Raising a lower bound a few operators at a time: 6 electrons in 5 orbitals of the molecule C[SH3]

The molecule CH₆S (SMILES C[SH3]). Bond lengths in Å: S–H6, S–H7 1.34; S–H8 1.65. We keep 6 electrons in 5 delocalized RHF/cc-pVDZ orbitals, named by their main parts, and freeze the other 22. Filled in the mean field: 1 = σ(S–H6) + σ(S–H7), 2 = σ(S–H6) − σ(S–H7), 3 = σ(S–H8). Empty: 4 = σ*(S–H6) − σ*(S–H7), 5 = σ*(S–H6) + σ*(S–H7).

Let a_p and b_p remove an up and a down electron from orbital p, and E_pq = a_p†a_q + b_p†b_q. Then H = Σ h_pq E_pq + ½ Σ (pq|rs) (E_pq E_rs − δ_qr E_ps) is defined by these rounded integrals, with h_pq = h_qp and (pq|rs) = (qp|rs) = (rs|pq). Any others are set to zero. That can drop small repulsion integrals, apart from their mean field, which we add to h. With that and the rounding, this H is only a model of the active space. Energies are in millihartree.
h11 = −2955, h22 = −2579, h33 = −2151, h44 = −1894, h55 = −1913, h13 = 9, h15 = −245, h24 = −64, h35 = −49
(11|11) = 549, (11|22) = 486, (11|33) = 352, (11|44) = 431, (11|55) = 469, (22|22) = 482, (22|33) = 318, (22|44) = 440, (22|55) = 434, (33|33) = 489, (33|44) = 305, (33|55) = 316, (44|44) = 438, (44|55) = 409, (55|55) = 437
(12|12) = 137, (13|13) = 41, (14|14) = 43, (15|15) = 85, (23|23) = 20, (24|24) = 90, (25|25) = 59, (34|34) = 12, (35|35) = 21, (45|45) = 91
(11|13) = −32, (11|15) = 69, (11|24) = −10, (11|35) = 23, (22|13) = −40, (22|15) = 27, (22|35) = 28, (33|13) = 60, (33|15) = 32, (33|24) = 21, (33|35) = −24, (44|13) = −30, (44|15) = 14, (44|24) = 6, (44|35) = 29, (55|13) = −31, (55|15) = 36, (55|24) = −23, (55|35) = 26
(12|14) = −36, (12|23) = −43, (12|25) = −50, (12|34) = 22, (12|45) = 96, (13|15) = 7, (13|24) = 17, (13|35) = −9, (14|23) = 16, (14|25) = 46, (14|34) = −18, (14|45) = −45, (15|24) = 58, (15|35) = −13, (23|25) = 21, (23|34) = −5, (23|45) = −33, (24|35) = −18, (25|34) = −20, (25|45) = −58, (34|45) = 25

E₀ is the lowest energy of this finite-basis H for N↑ = 3 up and N↓ = 3 down electrons. Write u_p = a_p†a_p and d_p = b_p†b_p for the occupations. ⟨H⟩ is linear in the moments, the expectation values of normal-ordered products, which make up the reduced density matrices (RDMs). As H is real, we can take the state to be real, so that a product and its adjoint have the same moment. We also average every state over exchanging up and down, so that ⟨d1⟩ = ⟨u1⟩ and so on. Minimizing ⟨H⟩ over all values of the moments that meet a chosen set of necessary conditions is a semidefinite program, and gives a lower bound (the variational 2-RDM method, or bootstrap).

The N-representability conditions that we impose are:
- Sum rules: ⟨(N↑ − 3)X⟩ = ⟨(N↓ − 3)X⟩ = 0, where X is 1, a_p†a_q or b_p†b_q.
- Box bounds: a product of occupations has a moment between 0 and 1, and any other moment is within ±0.5.
- ⟨A†A⟩ ≥ 0 for each single operator A that is a product of one or two creators or annihilators.
- The square O†O has ⟨O†O⟩ ≥ 0 for every real combination O of the operators in a chosen basis, so that their moment matrix ⟨A†B⟩ is positive semidefinite. It has a block for each way of changing N↑ and N↓, up to exchanging them: a†a (with b†b and 1), a†b, aa, ba, a†a†, a†b†, a and a†. Complete blocks give the P (pair), Q (hole pair) and G (particle–hole) conditions.

This H is small enough to diagonalize, so we do that first. To make a trial state, we take the main kets of the exact lowest state, and optimize and round their amplitudes. This trial state, which we don't normalize, gives an upper bound. In its kets, pq creates the singlet pair a_p†b_q† + a_q†b_p†, and pp creates a_p†b_p†.
ψ = 500|11 22 33⟩ − 36|11 33 44⟩ − 24|22 33 55⟩ − 22|11 33 55⟩ + 18|12 33 45⟩ − 11|22 33 44⟩ − 10|11 23 45⟩ − 9|11 22 55⟩ − 7|13 22 44⟩ − 6|11 22 44⟩ − 6|13 22 55⟩ + 4|33 44 55⟩ − 2|15 24 33⟩
Its energy is U ≈ −9646.803, and its correlation energy, counted from its first ket, is 25. The orbitals hold 1.99, 1.98, 2.00, 0.02 and 0.02 electrons, each rounded separately. By the gap we mean U minus the lower bound, and by a gain or loss a rise or fall of the lower bound. We also solve with complete blocks beforehand, and use that bound and E₀ to judge our progress and decide when to stop.

We start with the operators that come nearest to annihilating ψ, those whose ⟨A†A⟩ in ψ is under 0.7 times its average over all states with this number and spin:
Block a†a: all but the constant, u1, u2, u3, a4†a1, a4†a2, a4†a3, a5†a1, a5†a2, a5†a3, d1, d2, d3, b4†b1, b4†b2, b4†b3, b5†b1, b5†b2 and b5†b3
Block a†b: all but a4†b1, a4†b2, a4†b3, a5†b1, a5†b2 and a5†b3
Block aa: all but a2a1, a3a1 and a3a2
Block ba: all but b1a1, b2a1, b3a1, b1a2, b2a2, b3a2, b1a3, b2a3 and b3a3
Block a†a†: all but a4†a5†
Block a†b†: all but a4†b4†, a4†b5†, a5†b4† and a5†b5†
Block a: a4, a5
Block a†: a1†, a2†, a3†
The bound is then −10312.

At each step we look for single operators or small groups that would rule out the current minimizer, and shortlist them, mainly by cheap estimates that use ψ. We try each candidate by solving again, and keep the one that raises the bound most per operator. Those that we show or work through are picked afterwards: the winner, and a sample that favours large gains and violations. Choices are made before rounding, and ties or very near ties are broken arbitrarily. Gains, losses and computed bounds follow from the rounded gaps, so a very small gain or loss shows as zero. Moments, matrix entries, weights and other diagnostics are each rounded from unrounded values, so they can disagree in the last digits, or show as zero when small. Numbers are computed in floating point unless they are called proved. Proved bounds are rounded outwards, and the windows between them come from the printed numbers, as do percentages. By the minimizer we mean the optimal moments, taken near their analytic centre if they aren't unique.

The dual solution is a certificate: it writes ⟨H⟩ as the bound plus nonnegative terms, such as weighted squares. A term's slack is its value in ψ, so the slacks add up to the gap and show where the bound, or ψ, falls short. In a tight certificate, an operator's square can therefore have a large weight only if the operator nearly annihilates ψ. A certificate's split into squares isn't unique, so squares that we quote in different places can come from different splits.

Step 1. The gap is 665. We try 30 candidates, and show 7.
Slack in each block or other part of the certificate, leaving out any that rounds to zero: box bounds 643, single operators 7, a†a 4, a†b 2, aa 1, ba 3, a†a† 1, a†b† 4.
Terms with most slack, taking at most one from each block: 232(0.5 + ⟨a1†b2†b4a5⟩) has 107; 184(0.5 + ⟨a1†b2†b5a4⟩) has 85.
(a) The minimizer has ⟨d2a3†a5⟩ = −0.5 (0.00 in ψ; coefficient 112 in ⟨H⟩, counting every term with this moment), ⟨d3a2†a4⟩ = 0.5 (0.00 in ψ; coefficient 84 in ⟨H⟩), ⟨u2d3⟩ = 1, ⟨u2d5⟩ = 0, ⟨u3d4⟩ = 0 and ⟨a2†b5†b3a4⟩ = 0. For O = b5a2 − b3a4 + 0.7 b3a2,
⟨O†O⟩ = ⟨u2d5⟩ + ⟨u3d4⟩ + 0.49⟨u2d3⟩ − 2⟨a2†b5†b3a4⟩ + 1.4⟨d2a3†a5⟩ − 1.4⟨d3a2†a4⟩ = 0.00 + 0.00 + 0.49 + 0.00 − 0.70 − 0.70 = −0.91, against 0.50 in ψ.
Adding b3a2 would constrain ⟨a2†b3†b4a5⟩ and ⟨a2†b3†b5a4⟩, whose box-bound terms have slack 38 + 35 = 73. It gains 77.
(b) The minimizer has ⟨a1†b2†b5a4⟩ = −0.5 (−0.04 in ψ; coefficient 184 in ⟨H⟩), ⟨a1†b2†b4a5⟩ = −0.5 (−0.04 in ψ; coefficient 232 in ⟨H⟩), ⟨u1⟩ = 1, ⟨u2⟩ = 1, ⟨u4⟩ = 0, ⟨u5⟩ = 0, ⟨u1d2⟩ = 1, ⟨u4d5⟩ = 0 and ⟨a1†b2†b1a2⟩ = 0. For O = a1†b2† + a2†b1† + 0.7 a4†b5†,
⟨O†O⟩ = 2[1 − ⟨u1⟩ − ⟨u2⟩ + ⟨u1d2⟩] + 0.49[1 − ⟨u4⟩ − ⟨u5⟩ + ⟨u4d5⟩] + 2⟨a1†b2†b1a2⟩ + 1.4⟨a1†b2†b5a4⟩ + 1.4⟨a1†b2†b4a5⟩ = 0.00 + 0.49 + 0.00 − 0.70 − 0.70 = −0.91, against 0.39 in ψ.
Adding a4†b5† would constrain ⟨a1†b2†b4a5⟩, ⟨a1†b2†b5a4⟩, ⟨a2†b3†b4a5⟩ and ⟨a2†b3†b5a4⟩, whose box-bound terms have slack 107 + 85 + 38 + 35 = 265. It gains 270.
Gains from other candidates: a5†a1 → 237; a5†a2 → 212; b4†b2 → 254; a5†b2 → 202; a5†b3 → 88.
We keep a4†b5†. The new certificate has a4†b5† in the square of a2†b1† + 0.79 a1†b2† − 0.34 a3†b2† + 0.17 a4†b5† + …, with weight 691, and its cross terms with a4†b5† supply all of the coefficient 232 of ⟨a1†b2†b4a5⟩ in ⟨H⟩.

Step 2. The gap is 395. We try 30 candidates, and show 11.
Slack by part: box bounds 370, a†a 5, a†b 6, ba 1, a†b† 13.
(a) The minimizer has ⟨a1†b3†b5a5⟩ = 0.5 (0.01 in ψ; coefficient −52 in ⟨H⟩), ⟨u1⟩ = 0.99, ⟨u5⟩ = 0.01, ⟨u1u5⟩ = 0.00 and ⟨u3u5⟩ = 0.01. For O = b3†b5 − 0.4 a5†a1,
⟨O†O⟩ = [⟨u5⟩ − ⟨u3u5⟩] + 0.16[⟨u1⟩ − ⟨u1u5⟩] − 0.8⟨a1†b3†b5a5⟩ = 0.00 + 0.16 − 0.40 = −0.24, against 0.15 in ψ.
Adding a5†a1 would constrain ⟨a1†b1†b5a5⟩, ⟨a1†b3†b5a5⟩ and ⟨a1†a2†a5a4⟩, whose box-bound terms have slack 77 + 25 + 24 = 126. It gains 121.
(b) The minimizer has ⟨a3†b3†b4a4⟩ = −0.5 (−0.01 in ψ; coefficient 24 in ⟨H⟩), ⟨a2†b2†b4a4⟩ = −0.5 (−0.07 in ψ; coefficient 180 in ⟨H⟩), ⟨u2⟩ = 0.99, ⟨u3⟩ = 1.00, ⟨u4⟩ = 0.01, ⟨u2d2⟩ = 0.98, ⟨u3d3⟩ = 1.00, ⟨u4d4⟩ = 0.00 and ⟨a2†b2†b3a3⟩ = 0. For O = a2†b2† + a3†b3† + 0.7 a4†b4†,
⟨O†O⟩ = [1 − 2⟨u2⟩ + ⟨u2d2⟩] + [1 − 2⟨u3⟩ + ⟨u3d3⟩] + 0.49[1 − 2⟨u4⟩ + ⟨u4d4⟩] + 2⟨a2†b2†b3a3⟩ + 1.4⟨a2†b2†b4a4⟩ + 1.4⟨a3†b3†b4a4⟩ = 0.00 + 0.00 + 0.48 + 0.00 − 0.70 − 0.70 = −0.92, against 0.38 in ψ.
Adding a4†b4† would constrain ⟨a2†b2†b4a4⟩, ⟨a1†b1†b4a4⟩, ⟨a1†b3†b4a4⟩ and ⟨a3†b3†b4a4⟩, whose box-bound terms have slack 77 + 41 + 35 + 12 = 165. It gains 171.
(c) The minimizer has ⟨a1†a2†a5a4⟩ = 0.5 (0.00 in ψ; coefficient −48 in ⟨H⟩), ⟨u2u4⟩ = 0.00 and ⟨a2†b5†b3a4⟩ = 0.00. For O = a3†a5 − b2†b4 − 0.7 b5†b1,
⟨O†O⟩ = [⟨u5⟩ − ⟨u3u5⟩] + [⟨u4⟩ − ⟨u2u4⟩] + 0.49[⟨u1⟩ − ⟨u1u5⟩] − 2⟨a2†b5†b3a4⟩ − 1.4⟨a1†b3†b5a5⟩ − 1.4⟨a1†a2†a5a4⟩ = 0.00 + 0.01 + 0.49 + 0.00 − 0.70 − 0.70 = −0.90, against 0.47 in ψ.
Adding b5†b1 would constrain ⟨a1†b1†b5a5⟩, ⟨a1†b3†b5a5⟩ and ⟨a1†a2†a5a4⟩, whose box-bound terms have slack 77 + 25 + 24 = 126. It gains 121.
Gains from other candidates: a5†a2 → 78; b4†b2 → 104; a5†b1 → 95; a5†b1 and a5†b3 → 117; b3a1 → 53; b2a2 → 120; a4†b4† and a5†b5† → 350; a5†b5† → 182.
We keep a5†b5†. To see why a1†b1† and a5†b5† go together, note that a1†b1†|22 33 55⟩ = a5†b5†|11 22 33⟩. These kets have amplitudes −24 and 500 in ψ, so they cancel in a1†b1† + 0.048 a5†b5†. Its square averages to 0.00050 in ψ, against 0.0028 for a1†b1† alone. The new certificate has a5†b5† in the square of a1†b1† + 0.69 a2†b2† + 0.25 a3†b3† + 0.1 a5†b5† + …, with weight 814, and its cross terms with a5†b5† supply all of the coefficient 170 of ⟨a1†b1†b5a5⟩ in ⟨H⟩.

Step 3. The gap is 213.1. We try 30 candidates, and show 9.
Slack by part: box bounds 193, a†a 1, a†b 2, ba 1, a†b† 16.
Terms with most slack: 180(0.5 + ⟨a2†b2†b4a4⟩) has 77; 86(0.5 + ⟨a1†b1†b4a4⟩) has 41.
(a) The minimizer has ⟨a1†b1†b4a4⟩ = −0.5 (−0.02 in ψ; coefficient 86 in ⟨H⟩), ⟨a2†b2†b4a4⟩ = −0.5 (−0.07 in ψ; coefficient 180 in ⟨H⟩), ⟨u1d1⟩ = 0.99, ⟨u2d2⟩ = 0.98, ⟨u4d4⟩ = 0.01 and ⟨a1†b1†b2a2⟩ = 0.00. For O = b4a4 + 0.4 b1a1 + 0.4 b2a2,
⟨O†O⟩ = ⟨u4d4⟩ + 0.16⟨u1d1⟩ + 0.16⟨u2d2⟩ + 0.8⟨a1†b1†b4a4⟩ + 0.8⟨a2†b2†b4a4⟩ + 0.32⟨a1†b1†b2a2⟩ = 0.01 + 0.16 + 0.16 − 0.40 − 0.40 + 0.00 = −0.47, against 0.25 in ψ.
Adding b1a1 and b2a2 would constrain ⟨a2†b2†b4a4⟩ and ⟨a1†b1†b4a4⟩, whose box-bound terms have slack 77 + 41 = 118. They gain 107.5, and separately they gain 34.7 and 66.4.
(b) The minimizer has ⟨u2⟩ = 0.99, ⟨u4⟩ = 0.01 and ⟨u2d4⟩ = 0.01. For O = a2†b4 − 0.4 a4†b2,
⟨O†O⟩ = [⟨u4⟩ − ⟨u2d4⟩] + 0.16[⟨u2⟩ − ⟨u2d4⟩] + 0.8⟨a2†b2†b4a4⟩ = 0.00 + 0.16 − 0.40 = −0.24, against 0.11 in ψ.
Adding a4†b2 would constrain ⟨a2†b2†b4a4⟩, whose box-bound term has slack 77. It gains 69.6.
(c) The minimizer has ⟨a1†b3†b4a4⟩ = 0.5 (0.01 in ψ; coefficient −72 in ⟨H⟩), ⟨u1⟩ = 0.99, ⟨u3⟩ = 1.00, ⟨u1d3⟩ = 0.99 and ⟨a1†b3†b1a3⟩ = 0.00. For O = a1†b3† + a3†b1† − 0.7 a4†b4†,
⟨O†O⟩ = 2[1 − ⟨u1⟩ − ⟨u3⟩ + ⟨u1d3⟩] + 0.49[1 − 2⟨u4⟩ + ⟨u4d4⟩] + 2⟨a1†b3†b1a3⟩ − 2.8⟨a1†b3†b4a4⟩ = 0.00 + 0.49 + 0.00 − 1.40 = −0.91, against 0.45 in ψ.
Adding a4†b4† would constrain ⟨a2†b2†b4a4⟩, ⟨a1†b1†b4a4⟩, ⟨a1†b3†b4a4⟩ and ⟨a3†b3†b4a4⟩, whose box-bound terms have slack 77 + 41 + 35 + 12 = 165. It gains 168.6.
Gains from other candidates: a4†a2 → 99.0; b4†b1 → 90.1; a2a1 → 20.8; b1a1 → 34.7; b2a2 → 66.4; b3a3 → 10.3.
We keep a4†b4†. Note that a2†b2†|11 33 44⟩ = a4†b4†|11 22 33⟩. These kets have amplitudes −36 and 500 in ψ, so they cancel in a2†b2† + 0.072 a4†b4†. Its square averages to 0.0019 in ψ, against 0.0071 for a2†b2† alone. The new certificate has a4†b4† in the square of a2†b2† + 0.48 a1†b1† − 0.2 a1†b3† + 0.12 a4†b4† + …, with weight 769, and its cross terms with a4†b4† supply all of the coefficient 180 of ⟨a2†b2†b4a4⟩ in ⟨H⟩.

In tables, O combines the new operators, and perhaps some already in the basis, so that its square has a negative average at the minimizer.

Step 4. The gap is 44.5. We try 29 candidates, and show 6.
The off-diagonal moments that lower the minimizer's energy most, relative to ψ, are ⟨a1†a2†a5a4⟩ = 0.5 (0.00 in ψ; coefficient −48 in ⟨H⟩), ⟨a1†b2†b4a5⟩ = −0.08 (−0.04 in ψ; coefficient 232 in ⟨H⟩), ⟨a1†b1†b5a5⟩ = −0.09 (−0.05 in ψ; coefficient 170 in ⟨H⟩) and ⟨a2†b2†b4a4⟩ = −0.11 (−0.07 in ψ; coefficient 180 in ⟨H⟩).
add | O | ⟨O†O⟩ | in ψ | gain
a4†a2 | a1†a5 + a3†a5 + 0.7 a4†a2 | −0.92 | 0.48 | 28.1
a5†a3 | a2†a4 + 0.4 a5†a3 | −0.23 | 0.17 | 3.5
b4†b2 | b1†b5 + b3†b5 + 0.7 b4†b2 | −0.92 | 0.48 | 28.1
b4†b3 | b2†b5 − 0.4 b4†b3 | −0.23 | 0.16 | 3.5
a2a1 | a5a4 − 0.4 a2a1 | −0.23 | 0.15 | 18.5
a4†a5† | a2†a3† + 0.4 a4†a5† | −0.24 | 0.16 | 23.4
We keep a4†a2.

If a square averages to −v at the minimizer, forcing it up to zero should raise the bound by about kv²/2, where k is its stiffness. A new operator often gains more than that, since it allows other squares too. One extra solve gives the stiffness of every square: 1/k = gᵀ(∇²Φ)⁻¹g, where g is the gradient of that average with respect to the independent moments, and Φ = −μ Σ log det is the interior-point solver's barrier, summed over the blocks and scalar inequalities, at the central path's point with μ = gap/200. These estimates can be a poor guide, so we leave them out at steps where box bounds account for much of the gap, and out of a step's table, or its set of worked examples, if that has an estimate far above the gap.

Step 5. The gap is 16.44. We try 29 candidates, and show 9.
Slack by part: a†a 4.3, a†b 0.7, ba 0.3, a†a† 0.6, a†b† 10.5.
Terms with most slack: the square of a1†b2† + 0.98 a2†b1† − 0.43 a3†b2† − 0.28 a2†b3† + … with weight 481 has 8.7; the square of b2†b4 + 0.89 b1†b5 + 0.84 a1†a5 − 0.37 b3†b5 + … with weight 128 has 2.8.
(a) The minimizer has ⟨a1†b1†b5a5⟩ = −0.09 (−0.05 in ψ; coefficient 170 in ⟨H⟩) and ⟨a1†b2†b4a5⟩ = −0.08 (−0.04 in ψ; coefficient 232 in ⟨H⟩). For A = b1†b5, B = a4†a2 and C = a5†a1,
⟨A†A⟩ = ⟨u5⟩ − ⟨u1u5⟩ = 0.0118
⟨A†B⟩ = ⟨a1†b2†b4a5⟩ = −0.079, ⟨B†B⟩ = ⟨u2⟩ − ⟨u2u4⟩ = 0.98
⟨A†C⟩ = ⟨a1†b1†b5a5⟩ = −0.092, ⟨B†C⟩ = −⟨a1†a4†a5a2⟩ = 0.00, ⟨C†C⟩ = ⟨u1⟩ − ⟨u1u5⟩ = 0.99
So O = A + 0.1B + 0.1C has ⟨O†O⟩ = −0.0027, against 0.0065 in ψ.
Adding a5†a1 would give the enlarged matrix the lowest eigenvalue −0.015, whose eigenvector's square has stiffness 37000, which suggests a gain of 4.2. It gains 3.95.
(b) The minimizer has ⟨a1†b2†b5a4⟩ = −0.08 (−0.04 in ψ; coefficient 184 in ⟨H⟩) and ⟨a1†b2†b4a5⟩ = −0.08 (−0.04 in ψ; coefficient 232 in ⟨H⟩). For A = a1†b2†, B = a2†b1†, C = a4†b5† and D = a5†b4†,
⟨A†A⟩ = 1 − ⟨u1⟩ − ⟨u2⟩ + ⟨u1d2⟩ = 0.010
⟨A†B⟩ = ⟨a1†b2†b1a2⟩ = 0.0030, ⟨B†B⟩ = 1 − ⟨u1⟩ − ⟨u2⟩ + ⟨u1d2⟩ = 0.010
⟨A†C⟩ = ⟨a1†b2†b5a4⟩ = −0.082, ⟨B†C⟩ = ⟨a1†b2†b4a5⟩ = −0.079, ⟨C†C⟩ = 1 − ⟨u4⟩ − ⟨u5⟩ + ⟨u4d5⟩ = 0.98
⟨A†D⟩ = ⟨a1†b2†b4a5⟩ = −0.079, ⟨B†D⟩ = ⟨a1†b2†b5a4⟩ = −0.082, ⟨C†D⟩ = ⟨a4†b5†b4a5⟩ = 0.00, ⟨D†D⟩ = 1 − ⟨u4⟩ − ⟨u5⟩ + ⟨u4d5⟩ = 0.98
So O = A + B + 0.2C + 0.2D has ⟨O†O⟩ = −0.024, against 0.030 in ψ.
Adding a5†b4† would give eigenvalue −0.016 and stiffness 83000, so we expect 11. It gains 9.14.
Gains from other candidates: a4†a1 → 0.34; a5†a1, b4†b2 and b5†b1 → 4.86; b4†b2 → 1.01; a4†b2 and a5†b1 → 2.73; b2a1 → 0.39; b1a2 → 0.39; b2a2 → 0.10.
We keep a5†b4†.

Step 6. The gap is 7.30. We try 30 candidates, and show 12.
Slack by part: a†a 3.6, a†b 1.1, ba 0.3, a†a† 0.5, a†b† 1.8.
Terms with most slack: the square of b2†b4 + 0.82 a1†a5 + 0.76 b1†b5 + 0.17 a4†a2 + … with weight 169 has 2.3; the square of a1†b1† + 0.32 a2†b2† + 0.23 a3†b3† + 0.11 a5†b5† + … with weight 669 has 1.2.
(a) The minimizer has ⟨a2†b2†b4a4⟩ = −0.0943 (−0.071 in ψ; coefficient 180 in ⟨H⟩), ⟨u1d1⟩ = 0.99, ⟨u2d2⟩ = 0.99, ⟨u4d4⟩ = 0.0077, ⟨a1†b1†b2a2⟩ = 0.00 and ⟨a1†b1†b4a4⟩ = −0.009. For O = b4a4 + 0.1 b2a2 + 0.01 b1a1,
⟨O†O⟩ = ⟨u4d4⟩ + 0.01⟨u2d2⟩ + 0.0001⟨u1d1⟩ + 0.2⟨a2†b2†b4a4⟩ + 0.02⟨a1†b1†b4a4⟩ + 0.002⟨a1†b1†b2a2⟩ = 0.00770 + 0.00990 + 0.00010 − 0.01886 − 0.00018 + 0.00000 = −0.00134, against 0.0015 in ψ.
Adding b1a1 and b2a2 would give eigenvalue −0.0056 and stiffness 16000, so we expect 0.25. They gain 0.54, and separately they gain 0.11 and 0.24.
(b) The minimizer has ⟨a1†b1†b5a5⟩ = −0.09 (−0.05 in ψ; coefficient 170 in ⟨H⟩) and ⟨a1†b2†b4a5⟩ = −0.061 (−0.040 in ψ; coefficient 232 in ⟨H⟩). For A = b1†b5, B = b2†b4, C = a5†a1 and D = a4†a2,
⟨A†A⟩ = ⟨u5⟩ − ⟨u1u5⟩ = 0.009
⟨A†B⟩ = −⟨a1†a4†a5a2⟩ = 0.0037, ⟨B†B⟩ = ⟨u4⟩ − ⟨u2u4⟩ = 0.012
⟨A†C⟩ = ⟨a1†b1†b5a5⟩ = −0.087, ⟨B†C⟩ = ⟨a1†b2†b4a5⟩ = −0.061, ⟨C†C⟩ = ⟨u1⟩ − ⟨u1u5⟩ = 0.99
⟨A†D⟩ = ⟨a1†b2†b4a5⟩ = −0.061, ⟨B†D⟩ = ⟨a2†b2†b4a4⟩ = −0.094, ⟨C†D⟩ = −⟨a1†a4†a5a2⟩ = 0.00, ⟨D†D⟩ = ⟨u2⟩ − ⟨u2u4⟩ = 0.99
So O = A + 0.9B + 0.14C + 0.1D has ⟨O†O⟩ = −0.014, against 0.0041 in ψ.
Adding a5†a1 would give eigenvalue −0.011 and stiffness 24000, so we expect 1.5. It gains 1.29.
Gains from other candidates: a5†a1 and b4†b2 → 2.54; a5†a3 → 0.21; b4†b2 → 0.75; b4†b2 and b5†b1 → 2.54; b5†b1 → 1.06; b5†b2 → 0.25; a4†b2 → 0.05; a5†b2 → 0.07; b1a1 → 0.11; b2a2 → 0.24.
We keep a5†a1. Note that b1†b5|22 33 55⟩ = a5†a1|11 22 33⟩. These kets have amplitudes −24 and 500 in ψ, so they cancel in b1†b5 + 0.048 a5†a1. Its square averages to 0.0018 in ψ, against 0.0041 for b1†b5 alone.

Step 7. The gap is 6.01. We try 29 candidates, and show 9.
(a) The minimizer has ⟨a1†b1†b5a5⟩ = −0.079 (−0.048 in ψ; coefficient 170 in ⟨H⟩) and ⟨a1†b2†b5a4⟩ = −0.067 (−0.036 in ψ; coefficient 184 in ⟨H⟩). For A = a1†b5, B = a5†b1 and C = a4†b2,
⟨A†A⟩ = ⟨u5⟩ − ⟨u1d5⟩ = 0.0075
⟨A†B⟩ = −⟨a1†b1†b5a5⟩ = 0.079, ⟨B†B⟩ = ⟨u1⟩ − ⟨u1d5⟩ = 0.99
⟨A†C⟩ = −⟨a1†b2†b5a4⟩ = 0.067, ⟨B†C⟩ = −⟨a1†b4†b5a2⟩ = 0.00, ⟨C†C⟩ = ⟨u2⟩ − ⟨u2d4⟩ = 0.98
So O = A − 0.1B − 0.07C has ⟨O†O⟩ = −0.0030, against 0.0040 in ψ.
Adding a4†b2 and a5†b1 would give eigenvalue −0.015 and stiffness 6300, so we expect 0.71. They gain 1.02, and separately they gain 0.23 and 0.13.
(b) The minimizer has ⟨a1†a2†a5a4⟩ = 0.05 (0.00 in ψ; coefficient −48 in ⟨H⟩) and ⟨a1†b1†b5a5⟩ = −0.079 (−0.048 in ψ; coefficient 170 in ⟨H⟩). For A = b1†b5, B = a2†a4, C = a5†a1 and D = b4†b2,
⟨A†A⟩ = ⟨u5⟩ − ⟨u1u5⟩ = 0.0081
⟨A†B⟩ = ⟨a1†b4†b2a5⟩ = 0.0014, ⟨B†B⟩ = ⟨u4⟩ − ⟨u2u4⟩ = 0.012
⟨A†C⟩ = ⟨a1†b1†b5a5⟩ = −0.079, ⟨B†C⟩ = −⟨a1†a2†a5a4⟩ = −0.049, ⟨C†C⟩ = ⟨u1⟩ − ⟨u1u5⟩ = 0.99
⟨A†D⟩ = −⟨a1†a2†a5a4⟩ = −0.049, ⟨B†D⟩ = ⟨a2†b2†b4a4⟩ = −0.098, ⟨C†D⟩ = ⟨a1†b4†b2a5⟩ = 0.00, ⟨D†D⟩ = ⟨u2⟩ − ⟨u2u4⟩ = 0.99
So O = A + 0.9B + 0.1C + 0.1D has ⟨O†O⟩ = −0.012, against 0.0066 in ψ.
Adding b4†b2 would give eigenvalue −0.0082 and stiffness 36000, so we expect 1.2. It gains 1.25.
Gains from other candidates: a4†a1 and b4†b1 → 0.58; a5†a2 → 1.01; b5†b1 → 1.22; b5†b2 → 1.01; a4†b2 → 0.23; a4†b2, a5†b1 and a5†b3 → 1.18; b2a2 → 0.20.
We keep b4†b2. Note that a2†a4|11 33 44⟩ = b4†b2|11 22 33⟩. These kets have amplitudes −36 and 500 in ψ, so they cancel in a2†a4 + 0.072 b4†b2. Its square averages to 0.0020 in ψ, against 0.0071 for a2†a4 alone.

Step 8. The gap is 4.76. We try 28 candidates, and show 9.
Slack by part: a†a 1.66, a†b 1.02, ba 0.30, a†a† 0.35, a†b† 1.43.
Terms with most slack: the square of a4†a5 + b4†b5 + 0.82 a5†a4 + 0.82 b5†b4 + … with weight 67 has 1.0; the square of a1†b1† + 0.42 a3†b3† − 0.35 a2†b2† − 0.3 a1†b3† + … with weight 156 has 0.9; the square of a1†b2 + 0.62 a2†b1 − 0.38 a3†b2 − 0.35 a2†b3 + … with weight 327 has 0.6.
(a) The minimizer has ⟨d2a2†a4⟩ = 0.012 (0.000 in ψ; coefficient 0 in ⟨H⟩) and ⟨a1†b1†b5a5⟩ = −0.077 (−0.048 in ψ; coefficient 170 in ⟨H⟩). For A = a1†b5, B = a2†b2, C = a2†b4 and D = a5†b1,
⟨A†A⟩ = ⟨u5⟩ − ⟨u1d5⟩ = 0.0072
⟨A†B⟩ = −⟨a1†b2†b5a2⟩ = −0.0011, ⟨B†B⟩ = ⟨u2⟩ − ⟨u2d2⟩ = 0.0009
⟨A†C⟩ = −⟨a1†b4†b5a2⟩ = 0.0012, ⟨B†C⟩ = ⟨a2†a4⟩ − ⟨d2a2†a4⟩ = −0.0009, ⟨C†C⟩ = ⟨u4⟩ − ⟨u2d4⟩ = 0.0109
⟨A†D⟩ = −⟨a1†b1†b5a5⟩ = 0.0767, ⟨B†D⟩ = −⟨a1†b2†b5a2⟩ = −0.001, ⟨C†D⟩ = −⟨a1†b2†b5a4⟩ = 0.064, ⟨D†D⟩ = ⟨u1⟩ − ⟨u1d5⟩ = 0.99
So O = A + 0.7B + 0.5C − 0.1D has ⟨O†O⟩ = −0.0023, against 0.0085 in ψ.
Adding a5†b1 would give eigenvalue −0.0016 and stiffness 30000, so we expect 0.04. It gains 0.13.
(b) The minimizer has ⟨a2†b2†b4a4⟩ = −0.103 (−0.071 in ψ; coefficient 180 in ⟨H⟩), ⟨a4†b4†b5a5⟩ = −0.0004 (0.005 in ψ; coefficient 182 in ⟨H⟩), ⟨u2d2⟩ = 0.99, ⟨u4d4⟩ = 0.0093, ⟨u5d5⟩ = 0.008 and ⟨a2†b2†b5a5⟩ = −0.024. For O = b4a4 + 0.3 b5a5 + 0.1 b2a2,
⟨O†O⟩ = ⟨u4d4⟩ + 0.09⟨u5d5⟩ + 0.01⟨u2d2⟩ + 0.6⟨a4†b4†b5a5⟩ + 0.2⟨a2†b2†b4a4⟩ + 0.06⟨a2†b2†b5a5⟩ = 0.0093 + 0.0007 + 0.0099 − 0.0002 − 0.0206 − 0.0014 = −0.0023, against 0.0024 in ψ.
Adding b2a2 would give eigenvalue −0.0037 and stiffness 25000, so we expect 0.17. It gains 0.23.
Gains from other candidates: a5†a2 → 0.59; b5†b1 → 0.07; b5†b2 → 0.59; a4†b2 → 0.24; a4†b2 and a5†b1 → 0.81; a4†b2, a5†b1 and a5†b3 → 0.96; a5†b3 → 0.05.
We keep a5†a2. Note that b2†b5|11 33 55⟩ = a5†a2|11 22 33⟩. These kets have amplitudes −22 and 500 in ψ, so they cancel in b2†b5 + 0.044 a5†a2. Its square averages to 0.0017 in ψ, against 0.0036 for b2†b5 alone.

Step 9. The gap is 4.17. We try 30 candidates, and show 9.
add | lowest eigenvector of the enlarged matrix | eigenvalue −v | eigenvector's square in ψ | k | kv²/2 | gain
a4†a1 | 0.6 b2†b5 − 0.4 a5†a4 − 0.4 a4†a5 + 0.05 a4†a1 + … | −0.0014 | 0.0011 | 160000 | 0.16 | 0.40
a4†a1, a4†a3 | 0.7 b2†b5 − 0.4 a5†a4 − 0.4 a4†a5 + 0.3 b1†b4 + … | −0.0022 | 0.00082 | 100000 | 0.24 | 0.54
a5†a3, b5†b1, b5†b3 | 0.5 a1†a5 + 0.5 b1†b5 − 0.4 a3†a5 − 0.4 b3†b5 + … | −0.0026 | 0.0016 | 51000 | 0.17 | 0.30
b4†b1 | 0.6 a2†a5 − 0.5 b4†b5 − 0.4 b5†b4 + 0.04 b4†b1 + … | −0.00074 | 0.0020 | 71000 | 0.02 | 0.08
b5†b1 | 0.5 a1†a5 + 0.5 b1†b5 + 0.4 a2†a4 + 0.06 b5†b1 + … | −0.00088 | 0.0018 | 160000 | 0.06 | 0.09
a4†b2 | 0.8 a2†b4 + 0.5 a1†b5 − 0.3 a3†b5 − 0.1 a4†b2 + … | −0.0049 | 0.0057 | 13000 | 0.16 | 0.26
a4†b2, a5†b1 | 0.7 a2†b4 + 0.6 a1†b5 − 0.3 a3†b5 − 0.1 a4†b2 + … | −0.015 | 0.0043 | 6200 | 0.70 | 0.82
a4†b2, a5†b1, a5†b3 | 0.7 a2†b4 + 0.6 a1†b5 − 0.3 a3†b5 − 0.1 a4†b2 + … | −0.018 | 0.0044 | 5000 | 0.81 | 0.98
b1a1 | 0.7 b5a5 − 0.5 b4a2 − 0.5 b2a4 + 0.06 b1a1 + … | −0.0017 | 0.0038 | 23000 | 0.03 | 0.04
We keep a4†b2 and a5†b1.

Step 10. The gap is 3.35. We try 30 candidates, and show 7.
Terms with most slack: the square of b1†b4 − 0.85 a4†a5 + 0.8 b2†b5 − 0.75 a5†a4 + … with weight 136 has 0.7; the square of a1†b2 + 0.78 a2†b1 − 0.6 a3†b2 − 0.48 a2†b3 + … with weight 295 has 0.43; the square of a1†b1† + 0.82 a2†b2† + 0.77 a3†b3† − 0.28 a1†b3† + … with weight 293 has 0.27.
add | eigenvector | −v | in ψ | k | kv²/2 | gain
u1, d2 | 0.4 d2 − 0.4 u1 − 0.4 d5 + 0.3 u4 + … | −0.0026 | 0.0042 | 54000 | 0.18 | 0.31
u2, d1 | 0.4 u2 − 0.4 d1 − 0.4 u5 + 0.3 d4 + … | −0.0026 | 0.0042 | 54000 | 0.18 | 0.31
a4†a1 | 0.6 b2†b5 + 0.5 b1†b4 − 0.4 a4†a5 + 0.04 a4†a1 + … | −0.0011 | 0.00076 | 320000 | 0.19 | 0.38
b5†b1 | 0.5 a1†a5 + 0.5 b1†b5 + 0.5 a2†a4 + 0.06 b5†b1 + … | −0.0012 | 0.0010 | 270000 | 0.19 | 0.18
b1a1, b2a2 | 0.7 b4a4 + 0.7 b5a5 + 0.09 b2a2 + 0.05 b1a1 + … | −0.0055 | 0.0012 | 17000 | 0.26 | 0.32
b1a2 | 0.5 b5a2 + 0.5 b2a5 + 0.4 b4a1 − 0.017 b1a2 + … | −0.00023 | 0.0011 | 120000 | <0.01 | 0.00
a4†a5† | 0.8 a2†a3† − 0.6 a1†a2† + 0.2 a3†a4† + 0.012 a4†a5† + … | −0.00014 | 0.00013 | 690000 | 0.01 | 0.02
We keep a4†a1.

Step 11. The gap is 2.973. We try 30 candidates, and show 7.
Off the diagonal, the energy is lowered most by ⟨a2†b2†b4a4⟩ = −0.087 (−0.071 in ψ; coefficient 180 in ⟨H⟩), ⟨a1†b1†b5a5⟩ = −0.060 (−0.048 in ψ; coefficient 170 in ⟨H⟩) and ⟨a4†b4†b5a5⟩ = 0.000 (0.005 in ψ; coefficient 182 in ⟨H⟩).
add | eigenvector | −v | in ψ | k | kv²/2 | gain
a4†a3 | 0.7 b2†b5 + 0.5 b1†b4 − 0.3 a4†a5 − 0.03 a4†a3 + … | −0.00065 | 0.00028 | 600000 | 0.13 | 0.252
a5†a3 | 0.6 b3†b5 − 0.6 b2†b4 − 0.5 b1†b5 + 0.04 a5†a3 + … | −0.0017 | 0.00057 | 140000 | 0.20 | 0.333
a5†b3 | 0.6 a3†b5 − 0.6 a2†b4 − 0.4 a1†b5 − 0.05 a5†b3 + … | −0.0022 | 0.00092 | 76000 | 0.18 | 0.149
b1a1 | 0.8 b5a5 + 0.4 b5a1 + 0.4 b1a5 + 0.05 b1a1 + … | −0.00067 | 0.0029 | 46000 | 0.010 | 0.014
b1a1, b2a2 | 0.7 b4a4 + 0.7 b5a5 + 0.09 b2a2 + 0.08 b4a2 + … | −0.0052 | 0.0011 | 20000 | 0.27 | 0.346
b1a1, b2a2, b1a3 | 0.7 b4a4 + 0.7 b5a5 + 0.09 b2a2 + 0.07 b4a2 + … | −0.0058 | 0.00088 | 21000 | 0.35 | 0.418
b2a2 | 0.9 b4a4 + 0.4 b5a5 + 0.1 b4a2 + 0.09 b2a2 + … | −0.0033 | 0.0026 | 24000 | 0.13 | 0.210
We keep a5†a3.

Step 12. The gap is 2.640. We try 26 candidates, and show 8.
Slack by part: a†a 1.48, a†b 0.66, a†a† 0.10, a†b† 0.40.
add | eigenvector | −v | in ψ | k | kv²/2 | gain
a4†a3 | 0.8 b2†b5 + 0.5 b1†b4 − 0.2 a4†a5 − 0.04 a4†a3 + … | −0.0011 | 0.00024 | 620000 | 0.38 | 0.646
b5†b1 | 0.5 b1†b5 + 0.5 a1†a5 + 0.5 b2†b4 + 0.05 b5†b1 + … | −0.00079 | 0.00050 | 370000 | 0.12 | 0.145
a5†b3 | 0.6 a3†b5 − 0.6 a2†b4 − 0.4 a1†b5 − 0.05 a5†b3 + … | −0.0020 | 0.00081 | 78000 | 0.16 | 0.128
b1a1 | 0.9 b5a5 + 0.3 b5a1 + 0.3 b1a5 + 0.06 b1a1 + … | −0.00075 | 0.0027 | 42000 | 0.012 | 0.017
b1a1, b2a2 | 0.7 b4a4 + 0.7 b5a5 + 0.09 b2a2 + 0.07 b4a2 + … | −0.0052 | 0.0011 | 21000 | 0.28 | 0.353
b1a1, b2a2, b3a3 | 0.7 b5a5 + 0.7 b4a4 + 0.08 b2a2 + 0.06 b4a2 + … | −0.0060 | 0.00077 | 20000 | 0.36 | 0.431
b2a2 | 0.9 b4a4 + 0.4 b5a5 + 0.1 b4a2 + 0.09 b2a2 + … | −0.0032 | 0.0026 | 24000 | 0.12 | 0.196
a4†a5† | 0.6 a2†a3† + 0.5 a3†a4† − 0.5 a1†a2† + 0.014 a4†a5† + … | −0.00018 | 0.00024 | 410000 | 0.007 | 0.008
We keep a4†a3.

Step 13. The gap is 1.994. We try 24 candidates, and show 7.
add | eigenvector | −v | in ψ | k | kv²/2 | gain
u1, d2 | 0.4 u1 − 0.4 d2 − 0.4 u4 + 0.4 d5 + … | −0.0019 | 0.0047 | 53000 | 0.10 | 0.168
b5†b1 | 0.6 b1†b5 + 0.5 a1†a5 + 0.5 b2†b4 + 0.04 b5†b1 + … | −0.00044 | 0.00021 | 650000 | 0.063 | 0.081
a5†b3 | 0.7 a2†b4 − 0.6 a3†b5 + 0.4 a1†b5 + 0.05 a5†b3 + … | −0.0019 | 0.00063 | 74000 | 0.13 | 0.107
b1a1 | 0.9 b5a5 + 0.2 b5a1 + 0.2 b1a5 + 0.06 b1a1 + … | −0.00074 | 0.0034 | 36000 | 0.010 | 0.014
b1a1, b3a1, b2a2 | 0.7 b4a4 + 0.7 b5a5 + 0.09 b2a2 + 0.06 b2a4 + … | −0.0068 | 0.00088 | 20000 | 0.46 | 0.410
b1a1, b2a2 | 0.8 b4a4 + 0.6 b5a5 + 0.09 b2a2 + 0.06 b4a2 + … | −0.0063 | 0.0012 | 20000 | 0.40 | 0.350
b2a2 | 0.9 b4a4 + 0.4 b5a5 + 0.09 b2a2 + 0.08 b4a2 + … | −0.0037 | 0.0025 | 24000 | 0.16 | 0.188
We keep b2a2, which takes a pair from σ(S–H6) − σ(S–H7).

Step 14. The gap is 1.806. We try 26 candidates, and show 6.
Slack by part: a†a 0.95, a†b 0.23, ba 0.20, a†a† 0.18, a†b† 0.25.
add | eigenvector | −v | in ψ | k | kv²/2 | gain
u2, d1 | 0.4 d1 − 0.4 u2 − 0.3 d4 − 0.3 a2†a4 + … | −0.00069 | 0.0023 | 140000 | 0.033 | 0.058
b5†b1 | 0.6 b1†b5 + 0.5 a1†a5 + 0.5 b2†b4 + 0.04 b5†b1 + … | −0.00042 | 0.00018 | 640000 | 0.056 | 0.074
a5†b3 | 0.6 a3†b5 − 0.6 a2†b4 − 0.5 a1†b5 − 0.04 a5†b3 + … | −0.0017 | 0.00066 | 80000 | 0.12 | 0.099
b1a1 | 0.8 b5a5 + 0.6 b4a4 + 0.1 b4a2 + 0.06 b1a1 + … | −0.0025 | 0.0012 | 58000 | 0.18 | 0.162
b1a1, b3a1, b3a3 | 0.8 b5a5 + 0.6 b4a4 + 0.08 b2a2 + 0.07 b2a4 + … | −0.0042 | 0.00061 | 47000 | 0.41 | 0.304
b3a1 | 0.9 b4a4 + 0.4 b5a5 + 0.2 b2a4 − 0.022 b3a1 + … | −0.00043 | 0.0022 | 430000 | 0.040 | 0.037
We keep b1a1, which takes a pair from σ(S–H6) + σ(S–H7). The new certificate has b1a1 in the square of b4a4 + 0.73 b5a5 + 0.26 b4a2 + 0.06 b1a1 + …, with weight 59.

Step 15. The gap is 1.644. We try 26 candidates, and show 7.
add | eigenvector | −v | in ψ | k | kv²/2 | gain
d3 | 0.7 b1†b5 − 0.6 b3†b5 + 0.2 b2†b4 + 0.008 d3 + … | −0.000068 | 0.00048 | 1100000 | 0.003 | 0.016
b5†b1 | 0.5 b1†b5 + 0.5 b2†b4 + 0.5 a1†a5 + 0.04 b5†b1 + … | −0.00037 | 0.00019 | 740000 | 0.051 | 0.067
a5†b3 | 0.6 a2†b4 − 0.6 a3†b5 + 0.4 a1†b5 + 0.05 a5†b3 + … | −0.0017 | 0.00072 | 87000 | 0.13 | 0.114
b3a1 | 0.7 b4a4 + 0.7 b5a5 + 0.1 b4a2 − 0.03 b3a1 + … | −0.00063 | 0.00085 | 500000 | 0.10 | 0.060
b1a3, b3a3 | 0.8 b5a5 + 0.6 b4a4 + 0.09 b2a4 + 0.09 b4a2 + … | −0.0016 | 0.00058 | 160000 | 0.20 | 0.142
b3a3 | 0.8 b5a5 + 0.6 b4a4 + 0.1 b4a2 + 0.03 b3a3 + … | −0.0010 | 0.00081 | 190000 | 0.10 | 0.075
a4†a5† | 0.6 a2†a3† − 0.5 a1†a2† − 0.5 a3†a4† + 0.01 a4†a5† + … | −0.000092 | 0.00015 | 1400000 | 0.006 | 0.015
We keep a5†b3.

Steps 16 and 17, showing only what we keep:
step | gap | add | O | ⟨O†O⟩ | in ψ | gain
16 | 1.530 | b3a3 | b5a5 + 0.7 b4a4 + 0.1 b2a2 + 0.07 b1a1 + 0.04 b3a3 | −0.0014 | 0.0013 | 0.081
17 | 1.449 | b5†b1 | a2†a4 + b2†b4 + 0.08 a4†a2 + 0.08 b4†b2 + 0.04 a5†a1 + 0.04 b5†b1 | −0.00014 | 0.0011 | 0.078

With 18 operators added, the bound is −9648.174 and the gap is 1.371. We stop here, because little is left to gain in this way.

To judge what completing one block would gain, we can add up kv²/2 over the negative eigenvectors that it would have at the last minimizer:
block | lowest eigenvalue | Σ kv²/2 | gain
a†a | −0.00039 | 0.022 | 0.082
a†b | −0.0010 | 0.070 | 0.105
aa | 0.0002 | 0 | 0.000
ba | −0.0013 | 0.20 | 0.142
a†a† | −0.000046 | 0.004 | 0.012
Completing every block, which gives all of P, Q and G, would leave a gap of 1.068. Adding the T1 and T2 conditions as well, ⟨O†O + OO†⟩ ≥ 0 for every cubic O, would leave 0.112.

To see which of the first 16 choices still matter, we take each out of the final basis in turn:
operators | gain when added | loss if removed now
a4†b5† | 270 | 0.283
a5†b5† | 182 | 1.434
a4†b4† | 168.6 | 1.002
a4†a2 | 28.1 | 0.841
a5†b4† | 9.14 | 0.283
a5†a1 | 1.29 | 0.679
b4†b2 | 1.25 | 0.087
a5†a2 | 0.59 | 1.247
a4†b2, a5†b1 | 0.82 | 1.576
a4†a1 | 0.38 | 0.769
a5†a3 | 0.333 | 0.639
a4†a3 | 0.646 | 0.590
b2a2 | 0.188 | 0.348
b1a1 | 0.162 | 0.213
a5†b3 | 0.114 | 0.132
b3a3 | 0.081 | 0.080

The sum-of-squares certificate for the conditions that we chose, rounded to rational numbers and verified in exact arithmetic, proves E₀ ≥ −9648.174. These are some of its main squares:
weight | operator | slack
570 | b1†b5 + 0.7 b2†b4 + 0.15 a1†a5 + 0.13 a2†a4 + … | 0.04
446 | b2†b5 + 0.85 b1†b4 − 0.3 a5†a4 − 0.3 a4†a5 + … | 0.12
210 | a1†b1† + 0.55 a2†b2† − 0.23 a1†b3† − 0.23 a3†b1† + … | 0.01
166 | b2†b4 − 0.5 b3†b5 − 0.33 a3†a5 − 0.19 a1†a5 + … | 0.02
144 | a1†a2 + 0.83 b1†b2 + 0.75 a5†a4 + 0.66 b5†b4 + … | 0.42
73 | a2†b4 + 0.87 a1†b5 − 0.52 a5†b5 − 0.41 a4†b4 + … | 0.05
Since b1†b5 puts an electron into the nearly full σ(S–H6) + σ(S–H7), it nearly annihilates ψ, and its square averages to only 0.0041 there.

With the trial state, we have proved −9648.174 ≤ E₀ ≤ −9646.803, a window of 1.371, or 5.5% of ψ's correlation energy. Our earlier diagonalization gave E₀ ≈ −9646.915, so the lower bound is off by 1.259 and the upper by 0.112.